Three different atoms in a one-dimensional trap

Atoms A, B and C of masses 4, 1 and 4 move on a continuous line, each in a harmonic trap with ħ = ω = 1. Pairs repel by gδ(x − x′), with g(AB) = 3, g(AC) = 5 and g(BC) = 5. E is the lowest level of even parity of the internal motion, without the centre of mass's ½.

Bounds are rounded outwards (lower ones down, upper ones up). Gaps come from the printed numbers.

In mass-scaled coordinates this is a plane oscillator, where a pair of reduced mass μ makes a δ line of strength γ = g√μ: 3√(4/5) = 2.6833 for AB, 5√2 = 7.0711 for AC and 5√(4/5) = 4.4721 for BC. Each ordering fills a wedge of angle φ, with cos²φ = (4/5) × 2/4² = 1/10 (71.57°) for BAC, cos²φ = (4/5) × (4/5)/1² = 16/25 (36.87°) for ABC and cos²φ = 2 × (4/5)/4² = 1/10 (71.57°) for ACB. Free levels are 1, 3, 3, 3, 5, 5, 5, 5, …, and hard cores on all three pairs give 1 + 180°/71.57° in BAC, so 1 ≤ E ≤ 3.516.

In the free state with (0, 0) quanta along and across AB, √π V = 2.6833 + 7.0711 + 4.4721 ≈ 14.227, so first order estimates 1 + 14.227/√π = 9.027, beyond even the hard-core value.

Weinstein weakens each line by letting it act on only n Hermite modes. With G their free resolvent, each negative eigenvalue of 1/γ + G(ε) is a level lifted above ε. Take ε = 2.37 and the mode exp(−x²/2), which leaves 1.87 for the motion across. On one line G = Γ(−0.685)/2Γ(−0.185) = 0.3344. Between lines √π G = Σⱼ C(2j, j) 4⁻ʲ cos²ʲφ/(2j + 1 − ε):
AB and AC: −1/1.37 + (1/20)/0.63 + (3/800)/2.63 + (1/3200)/4.63 + 2.73×10⁻⁵/6.63 + …, so the whole series gives G = −0.3662
AB and BC: −1/1.37 + (8/25)/0.63 + (96/625)/2.63 + (256/3125)/4.63 + 0.0459/6.63 + …, so G = −0.0750
AC and BC: −1/1.37 + (1/20)/0.63 + (3/800)/2.63 + (1/3200)/4.63 + 2.73×10⁻⁵/6.63 + …, so G = −0.3662.
On AB, AC and BC, 1/γ + G = [[0.3727 + 0.3344, −0.3662, −0.0750], [−0.3662, 0.1414 + 0.3344, −0.3662], [−0.0750, −0.3662, 0.2236 + 0.3344]], with eigenvalues −0.0064, 0.702 and 1.05. Of one free level under 2.37, none can stay, so E ≥ 2.37. At 2.42, [[0.763, −0.348, −0.035], [−0.348, 0.531, −0.348], [−0.035, −0.348, 0.614]] lifts zero of one, too few.

Rayleigh–Ritz with polynomials in each wedge's polar coordinates gives upper bounds. Gaps are relative to the shift from 1, about 2.06.
n | trial functions | lower | upper | gap | time
1 | 7 | 2.37 | 3.41 | 50% | 0.12 s
2 | 19 | 3.016 | 3.069 | 2.6% | 0.13 s
4 | 61 | 3.0573 | 3.0626 | 0.26% | 0.17 s
8 | 127 | 3.0614 | 3.0626 | 0.058% | 0.28 s
16 | 271 | 3.06228 | 3.06256 | 0.014% | 0.58 s
32 | 433 | 3.062474 | 3.062553 | 0.0038% | 1.4 s
So 3.062474 ≤ E ≤ 3.062553. Eight modes give 2.466 without AB (whose trial ⟨V⟩ is 0.165), 2.059 without AC (whose trial ⟨V⟩ is 0.166) and 2.392 without BC (whose trial ⟨V⟩ is 0.097).

The same methods enclose the other low levels of this symmetry.
level | free | bounds (lower at n = 8) | all cores hard
second | 3 | [3.359331, 3.359346] | 1 + 180°/71.57° ≈ 3.515 in ACB
third | 3 | [4.77557, 4.77623] | 3 + 180°/71.57° ≈ 5.515 in BAC
fourth | 3 | [4.9916, 4.9951] | 3 + 180°/71.57° ≈ 5.515 in ACB
fifth | 5 | [5.336591, 5.336639] | 1 + 180°/36.87° ≈ 5.882 in ABC
sixth | 5 | [5.780526, 5.780528] | 1 + 360°/71.57° ≈ 6.030 in BAC

Scaling all couplings:
g(AB), g(AC), g(BC) | lower at n = 16 | upper
0.3, 0.5, 0.5 | 1.639343 | 1.639432
1.5, 2.5, 2.5 | 2.68559 | 2.68602
6, 10, 10 | 3.28556 | 3.28570
30, 50, 50 | 3.469708 | 3.469745